Order of two Bloch levels at X in a tetragonal lattice with space group P4̄2c

A particle in the infinite continuum has H = −∇² + V, with

V = 0.6 C₁ + 0.8 C₂ + C₃
C₁ = cos x + cos y
C₂ = cos 2x sin z − cos 2y sin z
C₃ = sin 2x sin y cos z − sin x sin 2y cos z

The coordinates are the phases bᵢ·r of the cell's reciprocal basis, so ∇² = ∂x² + ∂y² + 1.5∂z², with energies in units of ħ²b₁²/2m. Reciprocal vectors G = (h, j, l) have integer entries, and |G|² = h² + j² + 1.5l².

At Bloch vector k = (1/2, 0, 0), sector A is even under (x, y, z) → (−x, −y, z) and (−x, y, −z + π). Sector B is odd under (−x, −y, z) and (−x, y, −z + π). Bound their lowest levels, E_A and E_B, and Δ = E_B − E_A.

Bounds are rounded outwards (lower ones down, upper ones up), and each term in a sum's upper bound is rounded up. Percentages, and bounds on Δ for this V, come from the printed numbers.

Term by term V ≥ −(0.6×2 + 0.8×2 + 1×2) = −4.8, and subdividing the cell proves V ≥ v = −2.26.

Sector A has symmetrized waves of kinetic energy 0.25, 1.25, 1.75, …, of which ten are needed.

function | kinetic energy t | mean square
f₁ = cos(x/2) | 0.25 | 1/2
f₂ = cos(x/2) cos y | 1.25 | 1/4
f₃ = cos(3x/2) | 2.25 | 1/2
f₄ = cos(3x/2) sin z | 3.75 | 1/4
f₅ = sin(3x/2) sin y cos z | 4.75 | 1/8
f₆ = sin(x/2) sin 2y cos z | 5.75 | 1/8
f₇ = cos(x/2) cos 2y sin z | 5.75 | 1/8
f₈ = cos(5x/2) sin z | 7.75 | 1/4
f₉ = sin(3x/2) sin 2y cos z | 7.75 | 1/8
f₁₀ = sin(5x/2) sin y cos z | 8.75 | 1/8

C₁f₁ = (1/2) f₁ + f₂ + (1/2) f₃
C₂f₁ = (1/2) f₄ − f₇ + (1/2) f₈
C₃f₁ = (1/2) f₅ − (1/2) f₆ − (1/2) f₉ + (1/2) f₁₀
Vf₁ = 0.3 f₁ + 0.6 f₂ + 0.3 f₃ + 0.4 f₄ + 0.5 f₅ − 0.5 f₆ − 0.8 f₇ + 0.4 f₈ − 0.5 f₉ + 0.5 f₁₀

So f₁ has energy θ = 0.25 + 0.3 = 0.55, and squared couplings (after normalization) w₂ = 0.6²/2 = 0.18, w₃ = 0.3² = 0.09, w₄ = 0.4²/2 = 0.08, w₅ = 0.5²/4 = 0.0625, w₆ = 0.5²/4 = 0.0625, w₇ = 0.8²/4 = 0.16, w₈ = 0.4²/2 = 0.08, w₉ = 0.5²/4 = 0.0625 and w₁₀ = 0.5²/4 = 0.0625. W = V − v is nonnegative with mean 2.56 in f₁, so Cauchy–Schwarz gives W ≥ |Wf₁⟩⟨Wf₁|/⟨f₁, Wf₁⟩ (Aronszajn). This rank-one term lifts the lowest level of −∇² + v from −2.01 to at least E, for any E between that and the next level, −1.01, at which Σ w/(t + v − E) ≤ 2.56²/(E + 2.01) − 2.56. At E = −1.06 the left side is 0.18/0.05 + 0.09/1.05 + 0.08/2.55 + 0.0625/3.55 + 0.2225/4.55 + 0.1425/6.55 + 0.0625/7.55 ≤ 3.600 + 0.086 + 0.032 + 0.018 + 0.049 + 0.022 + 0.009 = 3.816 and the right is at least 4.338, so E_A ≥ −1.06. V averages 0.3 in f₂, so f₁ + u f₂ has energy (0.55 + 0.6 u + 0.775 u²)/(1 + 0.5 u²), and u = −0.52 gives E_A ≤ 0.40.

Sector B starts at t = 0.25, 1.25, 1.75, …, of which ten are needed.

function | t | mean square
g₁ = sin(x/2) | 0.25 | 1/2
g₂ = sin(x/2) cos y | 1.25 | 1/4
g₃ = sin(3x/2) | 2.25 | 1/2
g₄ = sin(3x/2) sin z | 3.75 | 1/4
g₅ = cos(3x/2) sin y cos z | 4.75 | 1/8
g₆ = sin(x/2) cos 2y sin z | 5.75 | 1/8
g₇ = cos(x/2) sin 2y cos z | 5.75 | 1/8
g₈ = sin(5x/2) sin z | 7.75 | 1/4
g₉ = cos(3x/2) sin 2y cos z | 7.75 | 1/8
g₁₀ = cos(5x/2) sin y cos z | 8.75 | 1/8

C₁g₁ = −(1/2) g₁ + g₂ + (1/2) g₃
C₂g₁ = −(1/2) g₄ − g₆ + (1/2) g₈
C₃g₁ = (1/2) g₅ − (1/2) g₇ + (1/2) g₉ − (1/2) g₁₀
Vg₁ = −0.3 g₁ + 0.6 g₂ + 0.3 g₃ − 0.4 g₄ + 0.5 g₅ − 0.8 g₆ − 0.5 g₇ + 0.4 g₈ + 0.5 g₉ − 0.5 g₁₀

Here θ = 0.25 − 0.3 = −0.05, and w₂ = 0.6²/2 = 0.18, w₃ = 0.3² = 0.09, w₄ = 0.4²/2 = 0.08, w₅ = 0.5²/4 = 0.0625, w₆ = 0.8²/4 = 0.16, w₇ = 0.5²/4 = 0.0625, w₈ = 0.4²/2 = 0.08, w₉ = 0.5²/4 = 0.0625 and w₁₀ = 0.5²/4 = 0.0625. Now W has mean 1.96, and E = −1.1 lies between −2.01 and −1.01. The sum is 0.18/0.09 + 0.09/1.09 + 0.08/2.59 + 0.0625/3.59 + 0.2225/4.59 + 0.1425/6.59 + 0.0625/7.59 ≤ 2.000 + 0.083 + 0.031 + 0.018 + 0.049 + 0.022 + 0.009 = 2.212, against 1.96²/0.91 − 1.96 ≥ 2.261, so E_B ≥ −1.1. V averages −0.3 in g₂, so g₁ + u g₂ has energy (−0.05 + 0.6 u + 0.475 u²)/(1 + 0.5 u²), and u = −0.52 gives E_B ≤ −0.20.

So far −1.5 ≤ Δ ≤ 0.86, which leaves the order open. Now let P project on a sector's n functions of least kinetic energy, listed above or not. Ritz's upper bound ignores the rest. Schur's lower bound keeps the couplings to them, but lowers V to −2.26 among them. Aronszajn's lowers W = V + 2.26 ≥ 0 to WP(PWP)⁻¹PW, and also bounds the second level, which Temple's inequality needs.

sector | n | Ritz (upper) | Schur | Aronszajn | Temple | (upper − best lower)/splitting | time
A | 1 | 0.55 | −1.14 | −1.06 | no bound | 294% | 6 ms
A | 3 | 0.40 | −0.26 | −0.17 | no bound | 104% | 8 ms
A | 7 | 0.34 | 0.12 | 0.14 | −0.37 | 37% | 6 ms
A | 16 | 0.247 | 0.206 | 0.207 | 0.043 | 7.3% | 7 ms
A | 36 | 0.2183 | 0.2163 | 0.2164 | 0.1991 | 0.35% | 12 ms
A | 80 | 0.21677 | 0.21662 | 0.21663 | 0.21438 | 0.026% | 29 ms
A | 179 | 0.21664242 | 0.21664203 | 0.21664203 | 0.21663089 | 7.1×10⁻⁵% | 92 ms
B | 1 | −0.05 | −1.20 | −1.10 | no bound | 192% | 6 ms
B | 3 | −0.20 | −0.53 | −0.48 | −2.20 | 51% | 6 ms
B | 7 | −0.24 | −0.38 | −0.37 | −0.74 | 24% | 6 ms
B | 16 | −0.306 | −0.339 | −0.338 | −0.486 | 5.8% | 7 ms
B | 36 | −0.3302 | −0.3314 | −0.3314 | −0.3422 | 0.22% | 10 ms
B | 80 | −0.331128 | −0.331211 | −0.331210 | −0.332596 | 0.015% | 25 ms
B | 179 | −0.33120326 | −0.33120347 | −0.33120347 | −0.33120944 | 3.8×10⁻⁵% | 0.1 s

Hence −0.54784589 ≤ Δ ≤ −0.54784529, and B is lower. Among all the levels at this k (uncertified), E_A is band 2 and E_B is band 1.

First-order perturbation theory gives Δ = −0.6. Second order gives 0.55 − 0.18/1 − 0.09/2 − 0.08/3.5 − 0.0625/4.5 − 0.2225/5.5 − 0.1425/7.5 − 0.0625/8.5 ≈ 0.22145 for A, which is provably too high, by about 0.88% of |Δ|. For B it gives −0.05 − 0.18/1 − 0.09/2 − 0.08/3.5 − 0.0625/4.5 − 0.2225/5.5 − 0.1425/7.5 − 0.0625/8.5 ≈ −0.37855, which is provably too low, by about 8.6% of |Δ|.

With λV in place of V, second order predicts Δ ≈ −0.6 λ.

λ | predicted | certified Δ
−1 | 0.600 | [0.547, 0.548]
0.25 | −0.150 | [−0.150, −0.149]
0.5 | −0.300 | [−0.294, −0.293]
1 | −0.600 | [−0.548, −0.547]
2 | −1.20 | [−0.831, −0.830]
4 | −2.40 | [−0.770, −0.769]